Barta's bound for the XXZ model on a ring of 10 with one edge capped

For 11 spins 1/2, H = Σ (−SᵢˣSⱼˣ − SᵢʸSⱼʸ + SᵢᶻSⱼᶻ) over 12 bonds: 1–2, 1–10, 1–11, 2–3, 2–11, 3–4, 4–5, 5–6, 6–7, 7–8, 8–9, 9–10. Bound the lowest energy E with total Sᶻ = 1/2, and the step from E to the lowest energy with Sᶻ = 3/2.

Bounds are rounded outwards (lower ones down, upper ones up) unless marked “about”. Errors and the step's range come from the printed bounds.

Every exchange element is −1/2, though the graph has odd loops, so E ≥ min Hψ/ψ for any ψ > 0 on the 462 configurations with 5 spins down. If a counts antiparallel bonds, ψ = 1 has Hψ/ψ = 3 − a. As a is at most 11 and averages 12×2×5×6/(11×10) = 72/11, −8 ≤ E ≤ −3.545.

Take ψ = tᵃ with t = 1.4. Exchanging an antiparallel bond's spins adds −½t^(the change in a) to the diagonal energy. The worst configuration at each a:
a | configurations | down spins of the worst | Hψ/ψ
11 | 2 | {1,3,5,7,9} | −2.5 − ½(2t⁻¹ + 8t⁻² + t⁻³) ≥ −5.438
10 | 9 | {1,2,4,6,8} | −2 − ½(t + 1 + 3t⁻¹ + 5t⁻²) ≥ −5.547
9 | 52 | {1,3,5,7,10} | −1.5 − ½(t² + t + 2 + t⁻¹ + 4t⁻²) ≥ −5.558
8 | 58 | {1,2,4,7,8} | −1 − ½(2t² + t + 1 + 3t⁻¹ + t⁻²) ≥ −5.487
7 | 132 | {1,3,6,7,10} | −0.5 − ½(3t² + t + 2 + t⁻¹) ≥ −5.498
6 | 88 | {4,5,8,9,11} | −½(4t² + 2t) ≥ −5.320
5 | 62 | {2,3,4,7,8} | 0.5 − ½(4t² + t) ≥ −4.120
4 | 48 | {3,4,5,9,10} | 1 − ½(2t³ + 2t²) ≥ −3.704
3 | 4 | {2…6} | 1.5 − ½(2t² + t) ≥ −1.160
2 | 7 | {3…7} | 2 − ½(t³ + t²) ≥ −0.352
So E ≥ −5.558. Raising t worsens the row a = 9, and lowering it a = 10. Numerically, those values of a hold 37% and 21% of the true state's weight.

For comparison, H is half the sum of the stars of 2 and 3 bonds around every site, with the minima −(2 + 2)/4 and −(3 + 2)/4, so E ≥ ½(−9×1 − 2×1.25) = −5.75.

The eigenvector certifies −5.03346 ≤ E ≤ −5.03345. Barta's and Rayleigh's bounds, each optimized, with parameters counted after symmetry and errors relative to that upper end:
  tᵃ (1 parameter): −5.557 (10%) and −4.895 (2.8%)
  a factor per bond and site (12 parameters): −5.430 (7.9%) and −4.917 (2.3%)
  + pairs at distance 2 (18 parameters): −5.334 (6.0%) and −4.995 (0.76%)
  + all pairs (29 parameters, 0.1 s): −5.104 (1.4%) and −5.0320 (0.029%)
Rayleigh's best t is about 1.657, and at its unrounded value Barta's bound is about −7.1.

With 4 spins down, such functions give [−4.447, −4.3809]. So by them alone the step lies between −4.447 + 5.032 = 0.585 and −4.3809 + 5.104 = 0.7231. That sector's eigenvector certifies [−4.38374, −4.38373], and the two eigenvectors narrow the difference to [0.64971, 0.64973].